Which solvable potential comes closest to a power-law potential?

In the continuum in three dimensions, H = −∇² + V(r) (ħ = 1, mass ½), with V(r) = r. With n radial nodes, bound the levels (n = 0, ℓ = 0), (n = 0, ℓ = 1), (n = 1, ℓ = 0) and (n = 1, ℓ = 1) by pointwise comparison with solvable potentials. Errors, in brackets, are relative to the kinetic energy.

Bounds are rounded outwards (lower ones down, upper ones up). Errors and the gap come from the printed numbers.

Let U be V plus the centrifugal term. If U − W ≥ c everywhere, min–max puts each level above c plus W's level, and U − W ≤ c puts it below. Each c is proved in interval arithmetic, for rounded parameters. Only some of the forms tried are listed. On each side the last is the best, leaving aside any that barely improves on a simpler one. Errors are measured from the middle of the node count's interval.

For n = 0, ℓ = 0, U = r, and a validated node count gives 2.3381 < E < 2.3382, with a kinetic energy near 0.779.
- The Coulomb form, W = s(s − 1)/r² − b/r, has the level −b²/(2n + 2s)². With s = 1 and b = 1.59: W = −1.59/r and U − W ≥ 2.5219, tightest at r ≈ 1.3. Adding −(1.59/2)² ≈ −0.6320 gives E ≥ 1.889 (58%).
- The Pöschl–Teller form, W = α²s(s − 1)/sinh²(αr) − α²b(b + 1) sech²(αr), has the level −α²(b − s − 2n)² if b > s + 2n. With α = 0.38, s = 0.95 and b = 4.48: W = −0.006859/sinh²(0.38r) − 3.54507776 sech²(0.38r) and U − W ≥ 4.0956, tightest at r ≈ 0.61 and 2.2. Adding −(0.38·3.53)² ≈ −1.7994 gives E ≥ 2.296 (5.4%).
- From below, the search found no gain from moving s away from 1 in the Coulomb form.
- The oscillator form, W = s(s − 1)/r² + b²r², has the level b(4n + 2s + 1). With s = 1 and b = 0.551: W = 0.303601r² and U − W ≤ 0.8235, tightest at r ≈ 1.6. Adding 0.551·3 ≈ 1.6530 gives E ≤ 2.477 (18%).
- The trigonometric Rosen–Morse form, W = s(s − 1)α²/sin²(αr) − bα cot(αr), has the level −b²/(2n + 2s)² + α²(n + s)² inside a wall at π/α. With α = 0.73, s = 1.38 and b = 1.8: W = 0.27945276/sin²(0.73r) − 1.314 cot(0.73r) and U − W ≤ 1.8754, tightest at r ≈ 0.71 and 2.3. Adding 1.0074² − (1.8/2.76)² ≈ 0.5895 gives E ≤ 2.465 (16%).
- From above, the search found no gain from moving s away from 1 in the oscillator form.
The gap is 22%. This is how far the two best curves lie from U:
r | 0.4 | 0.84 | 1.5 | 2.3 | 3.2
probability inside r | 2% | 15% | 51% | 85% | 98%
Pöschl–Teller, below | 0.063 | 0.017 | 0.027 | 0.002 | 0.160
trigonometric Rosen–Morse, above | 0.476 | 0.012 | 0.052 | 0.001 | 0.475

For n = 0, ℓ = 1, U = r + 2/r², and a validated node count gives 3.3612 < E < 3.3613, with a kinetic energy near 1.12.
- Coulomb, with s = 2 and b = 4.01: W = 2/r² − 4.01/r and U − W ≥ 4.004, tightest at r ≈ 2.0. Adding −(4.01/4)² ≈ −1.005 gives E ≥ 2.99 (33%).
- Pöschl–Teller, with α = 0.24, s = 1.88 and b = 9.1: W = 0.09529344/sinh²(0.24r) − 5.294016 sech²(0.24r) and U − W ≥ 6.3457, tightest at r ≈ 1.4 and 3.0. Adding −(0.24·7.22)² ≈ −3.0026 gives E ≥ 3.343 (1.6%).
- Oscillator, with s = 2 and b = 0.466: W = 2/r² + 0.217156r² and U − W ≤ 1.152, tightest at r ≈ 2.3. Adding 0.466·5 ≈ 2.330 gives E ≤ 3.49 (11%).
- Trigonometric Rosen–Morse, with α = 0.48, s = 2.58 and b = 4.2: W = 0.93920256/sin²(0.48r) − 2.016 cot(0.48r) and U − W ≤ 2.5327, tightest at r ≈ 1.3 and 2.9. Adding 1.2384² − (4.2/5.16)² ≈ 0.8711 gives E ≤ 3.404 (3.8%).

For n = 1, ℓ = 0, U = r, and a validated node count gives 4.0879 < E < 4.0880, with a kinetic energy near 1.36.
- Pöschl–Teller, with α = 0.26, s = 0.94 and b = 8.57: W = −0.00381264/sinh²(0.26r) − 5.54420724 sech²(0.26r) and U − W ≥ 6.1645, tightest at r ≈ 0.58 and 3.5. Adding −(0.26·5.63)² ≈ −2.1427 gives E ≥ 4.021 (4.9%).
- Oscillator, with s = 1 and b = 0.416: W = 0.173056r² and U − W ≤ 1.445, tightest at r ≈ 2.9. Adding 0.416·7 ≈ 2.912 gives E ≤ 4.36 (20%).
- Trigonometric Rosen–Morse, with α = 0.51, s = 1.62 and b = 3.16: W = 0.26124444/sin²(0.51r) − 1.6116 cot(0.51r) and U − W ≤ 2.884, tightest at r ≈ 0.72 and 3.7. Adding 1.3362² − (3.16/5.24)² ≈ 1.422 gives E ≤ 4.31 (16%).

For n = 1, ℓ = 1, U = r + 2/r², and a validated node count gives 4.8844 < E < 4.8845, with a kinetic energy near 1.63.
- Coulomb, with s = 2 and b = 6.84: W = 2/r² − 6.84/r and U − W ≥ 5.23, tightest at r ≈ 2.6. Adding −(6.84/6)² ≈ −1.300 gives E ≥ 3.93 (59%).
- Pöschl–Teller, with α = 0.2, s = 1.89 and b = 12.5: W = 0.067284/sinh²(0.2r) − 6.75 sech²(0.2r) and U − W ≥ 7.8124, tightest at r ≈ 4.1. Adding −(0.2·8.61)² ≈ −2.9653 gives E ≥ 4.847 (2.3%).
- Oscillator, with s = 2 and b = 0.381: W = 2/r² + 0.145161r² and U − W ≤ 1.723, tightest at r ≈ 3.4. Adding 0.381·9 ≈ 3.429 gives E ≤ 5.16 (17%).
- Trigonometric Rosen–Morse, with α = 0.39, s = 2.81 and b = 5.95: W = 0.77359581/sin²(0.39r) − 2.3205 cot(0.39r) and U − W ≤ 3.3812, tightest at r ≈ 1.3 and 4.2. Adding 1.4859² − (5.95/7.62)² ≈ 1.5982 gives E ≤ 4.980 (5.9%).

By these comparisons, the step from (n = 0, ℓ = 1) up to (n = 1, ℓ = 0) is between 0.61 and 0.97, which proves their order.